Density-matrix bounds for H₃GeBH as the B–Ge bond stretches, (5e, 6o)

The model geometry is Cs, with these bond lengths in Å: B–Ge 2.04; B–H1 1.20; Ge–H2 1.54; Ge–H3, Ge–H4 1.54. Angles: H2–Ge–B 116°, H3–Ge–B 109°, H1–B–Ge 138°. Dihedrals: H3–Ge–B–H1 122°, H2–Ge–B–H1 0°. From there B–Ge is set to r = 1.7, 2.04, 2.4, 3, 3.5, 4.1 and 5.1 Å, the pieces moving rigidly. At each point H is the Coulomb Hamiltonian of 5 electrons in the 6 natural orbitals of a ²A′ CASSCF/cc-pVDZ solution, with 18 inner orbitals (13 a′, 5 a″) kept full. This finite model is defined by its integrals in double precision, and its lower bounds say nothing about the continuum.

Orbitals at 2.04 Å (Cs labels; main atomic weights):
1 (a′): σ(B–H1); H1 1s 48%, B 2p 27%
2 (a′): σ(B–Ge); Ge 4p 35%, B 2p 28%, B 2s 26%
3 (a′): on B; B 2p 81%, B 2s 13%
4 (a′): σ*(B–H1); H1 1s 40%, B 2s 31%
5 (a″): mixed; B 2p 64%, H3/H4 1s 7%, non-valence 24%
6 (a′): σ*(B–Ge); B 2p 38%, Ge 4p 24%, Ge 4s 16%

E(r) is H's lowest doublet eigenvalue, in millihartree (mEh) from −2102.248 hartree. The correlation energy will mean its depth below Φ, the high-spin determinant of these orbitals with most weight in that state. How do the lower bounds hold up along this path, and what do they prove about its shape?

Energy bounds are rounded outwards (lower ones down, upper ones up). The gaps and percentages that follow come from the printed numbers, and are rounded up where marked ≤.

⟨H⟩ is linear in the one- and two-electron density matrices (the moments), so its minimum under conditions that every state obeys is a lower bound, here certified in interval arithmetic. The minimizing moments are called the optimum. With annihilators a, occupations n = a†a and their total N, ⟨B†B⟩ ≥ 0 for any linear combination B of monomials aa (D), a†a† (Q) or a†a (G). For aaa (T1) or a†aa (T2), the three-electron terms cancel in ⟨B†B + BB†⟩ ≥ 0. With S_z = S = 1/2, the sum rules are ⟨X(N↑ − 3)⟩ = ⟨X(N↓ − 2)⟩ = ⟨XS₊⟩ = 0 for X = 1 or a†a.

Full CI gives the trial state Ψ (²A′), which is numerically exact, so the gaps below are the lower bounds' own slack.
r | natural occupations | weight of Φ | correlation energy | E ≤
1.7 Å | 1.98 1.97 1.00 0.02 0.02 0.01 | 0.98 | 32.3 | 27.041
2.04 Å | 1.98 1.97 1.00 0.02 0.02 0.02 | 0.97 | 34.3 | −34.188
2.4 Å | 1.98 1.95 1.00 0.04 0.02 0.02 | 0.96 | 38.7 | −20.485
3 Å | 1.98 1.86 0.99 0.12 0.04 0.02 | 0.90 | 58.2 | 24.994
3.5 Å | 1.98 1.84 1.00 0.10 0.07 0.02 | 0.89 | 58.0 | 40.117
4.1 Å | 1.98 1.85 1.00 0.07 0.07 0.02 | 0.92 | 53.6 | 39.330
5.1 Å | 1.98 1.85 1.00 0.07 0.07 0.02 | 0.92 | 53.5 | 38.493

Lower bounds, with each gap as a share of the correlation energy:
r | DQ | DQG | DQG+T1 | DQG+T1+T2
1.7 Å | −8.8 (111%) | 24.93 (6.5%) | 26.565 (1.5%) | 27.033 (0.025%)
2.04 Å | −73.1 (113%) | −37.11 (8.5%) | −34.755 (1.7%) | −34.199 (0.032%)
2.4 Å | −66.5 (119%) | −25.12 (12%) | −21.457 (2.5%) | −20.510 (0.065%)
3 Å | −30.5 (95%) | 18.80 (11%) | 22.78 (3.8%) | 24.937 (0.098%)
3.5 Å | −8.0 (83%) | 36.83 (5.7%) | 38.802 (2.3%) | 40.096 (0.036%)
4.1 Å | 0.8 (72%) | 37.342 (3.7%) | 38.679 (1.2%) | 39.326 (0.0075%)
5.1 Å | 1.6 (69%) | 36.825 (3.1%) | 37.998 (0.93%) | 38.491 (≤ 0.0038%)
mean seconds | 0.3 | 0.5 | 0.8 | 5.1

Next is the DQG optimum, uncertified. An eigenvalue is the least value of a condition's mean square over B with coefficients of norm 1 (– if above −10⁻⁵).
r | DQG gap | largest difference from Ψ's occupations | T1 eigenvalue | T2 eigenvalue | gap closed by T1
1.7 Å | 2.111 | 0.0024 | −0.0027 | −0.0046 | 77%
2.04 Å | 2.922 | 0.0033 | −0.0042 | −0.0066 | 81%
2.4 Å | 4.635 | 0.0075 | −0.0068 | −0.011 | 79%
3 Å | 6.194 | 0.015 | −0.0092 | −0.014 | 64%
3.5 Å | 3.287 | 0.016 | −0.0052 | −0.0092 | 60%
4.1 Å | 1.988 | 0.0076 | −0.0045 | −0.0070 | 67%
5.1 Å | 1.668 | 0.0064 | −0.0042 | −0.0068 | 70%

At 2.04 Å, Ψ has the leading weights |221000⟩ 0.973, |201020⟩ 0.0083, |021200⟩ 0.0058 (digits are occupations of that point's natural orbitals, in order). The DQG optimum violates T1, for example on orbitals 2 [σ(B–Ge)], 4 [σ*(B–H1)], 5 [mixed] and 6 [σ*(B–Ge)]. Take B₁ = a₅↓a₄↑a₂↑ and B₂ = a₆↑a₅↓a₂↑ (braces are anticommutators).
rounded mean of | Ψ | DQG
{B₁†, B₁} = n₂↑n₄↑n₅↓ + (1−n₂↑)(1−n₄↑)(1−n₅↓) = 1 − n₂↑ − n₄↑ − n₅↓ + n₂↑n₄↑ + n₂↑n₅↓ + n₄↑n₅↓ | 0.0057 | 0.0041
{B₂†, B₂} = n₂↑n₅↓n₆↑ + (1−n₂↑)(1−n₅↓)(1−n₆↑) | 0.0015 | 0.0005
{B₁†, B₂} = −[n₂↑n₅↓ − (1−n₂↑)(1−n₅↓)]a†₄↑a₆↑ = (1 − n₂↑ − n₅↓)a†₄↑a₆↑ | 0.0024 | 0.0025
In the last column the cross term's size exceeds the Cauchy–Schwarz limit √(0.0041×0.0005) = 0.0014. For B = B₁ − 2B₂, ⟨B†B + BB†⟩ = 0.0041 + 4×0.0005 − 4×0.0025 = −0.0039, against 0.0021 in Ψ. Alone, this 2×2 block gives E ≥ −37.07, closing 1.4% of the gap.

That optimum also violates T2, for example on orbitals 3 [on B] and 5 [mixed]. For B = a†₅↓a₅↑a₃↑, {B†, B} = n₃↑n₅↑(1−n₅↓) + (1−n₃↑)(1−n₅↑)n₅↓ = n₅↓ + n₃↑n₅↑ − n₃↑n₅↓ − n₅↑n₅↓ has the rounded mean 0.0000 in Ψ, but −0.0007 in that optimum. Alone, this inequality gives E ≥ −37.09, closing 0.7% of the gap.

At 3 Å, where the DQG gap is largest in mEh, Ψ has the leading weights |221000⟩ 0.898, |201200⟩ 0.028, |211100⟩ 0.023. The DQG optimum violates T2, for example on orbitals 3 [mixed] and 5 [B 2p]. For B = a†₅↓a₅↑a₃↑, {B†, B} = n₃↑n₅↑(1−n₅↓) + (1−n₃↑)(1−n₅↑)n₅↓ = n₅↓ + n₃↑n₅↑ − n₃↑n₅↓ − n₅↑n₅↓ has the rounded mean 0.000 in Ψ, but −0.003 in that optimum. Alone, this inequality gives E ≥ 18.84, closing 0.6% of the gap.

That optimum also violates T1, for example on orbitals 1 [σ(B–H1)], 2 [σ(B–Ge)], 4 [σ*(B–Ge)] and 6 [σ*(B–H1)]. Take B₁ = a₄↑a₂↓a₁↓ and B₂ = a₆↓a₄↑a₁↓.
rounded mean of | Ψ | DQG
{B₁†, B₁} = n₁↓n₂↓n₄↑ + (1−n₁↓)(1−n₂↓)(1−n₄↑) = 1 − n₁↓ − n₂↓ − n₄↑ + n₁↓n₂↓ + n₁↓n₄↑ + n₂↓n₄↑ | 0.0054 | 0.0059
{B₂†, B₂} = n₁↓n₄↑n₆↓ + (1−n₁↓)(1−n₄↑)(1−n₆↓) | 0.0035 | −0.0002
{B₁†, B₂} = −[n₁↓n₄↑ − (1−n₁↓)(1−n₄↑)]a†₂↓a₆↓ = (1 − n₁↓ − n₄↑)a†₂↓a₆↓ | −0.0009 | −0.0030
The last column's −0.0002 for B₂ is already impossible, and the cross term makes it worse. For B = B₁ + 2B₂, ⟨B†B + BB†⟩ = 0.0059 − 4×0.0002 − 4×0.0030 = −0.0069, against 0.0158 in Ψ. Alone, this 2×2 block gains next to nothing.

At 5.1 Å, Ψ has the leading weights |221000⟩ 0.918, |201200⟩ 0.036, |201020⟩ 0.036. The DQG optimum violates T1, for example on orbitals 2 [on B] and 4, 5 [B 2p]. Take B₁ = a₅↑a₄↓a₄↑ and B₂ = a₅↑a₂↓a₂↑.
rounded mean of | Ψ | DQG
{B₁†, B₁} = n₄↑n₄↓n₅↑ + (1−n₄↑)(1−n₄↓)(1−n₅↑) = 1 − n₄↑ − n₄↓ − n₅↑ + n₄↑n₄↓ + n₄↑n₅↑ + n₄↓n₅↑ | 0.9264 | 0.9249
{B₂†, B₂} = n₂↑n₂↓n₅↑ + (1−n₂↑)(1−n₂↓)(1−n₅↑) | 0.0369 | 0.0343
{B₁†, B₂} = [n₅↑ + (1−n₅↑)]a†₄↑a†₄↓a₂↓a₂↑ = a†₄↑a†₄↓a₂↓a₂↑ | −0.1840 | −0.1851
In the last column the cross term's size exceeds the Cauchy–Schwarz limit √(0.9249×0.0343) = 0.1781. For B = B₁ + 5B₂, ⟨B†B + BB†⟩ = 0.9249 + 25×0.0343 − 10×0.1851 = −0.0686, against 0.0089 in Ψ. Alone, this 2×2 block, the better of two tried, gives E ≥ 36.910, closing 5.1% of the gap.

One point's lower bound and another's upper bound enclose E(5.1 Å) − E(2.04 Å), which the trial energies put at 72.681.
conditions | at least | at most | width over that
DQG | 36.825 − (−34.188) = 71.013 | 38.493 − (−37.11) = 75.603 | 6.3%
DQG+T1 | 37.998 − (−34.188) = 72.186 | 38.493 − (−34.755) = 73.248 | 1.5%
DQG+T1+T2 | 38.491 − (−34.188) = 72.679 | 38.493 − (−34.199) = 72.692 | 0.018%
DQG proves that 2.04 Å is the lowest of these points in this orbital space, whereas DQ cannot rule out 2.4 Å.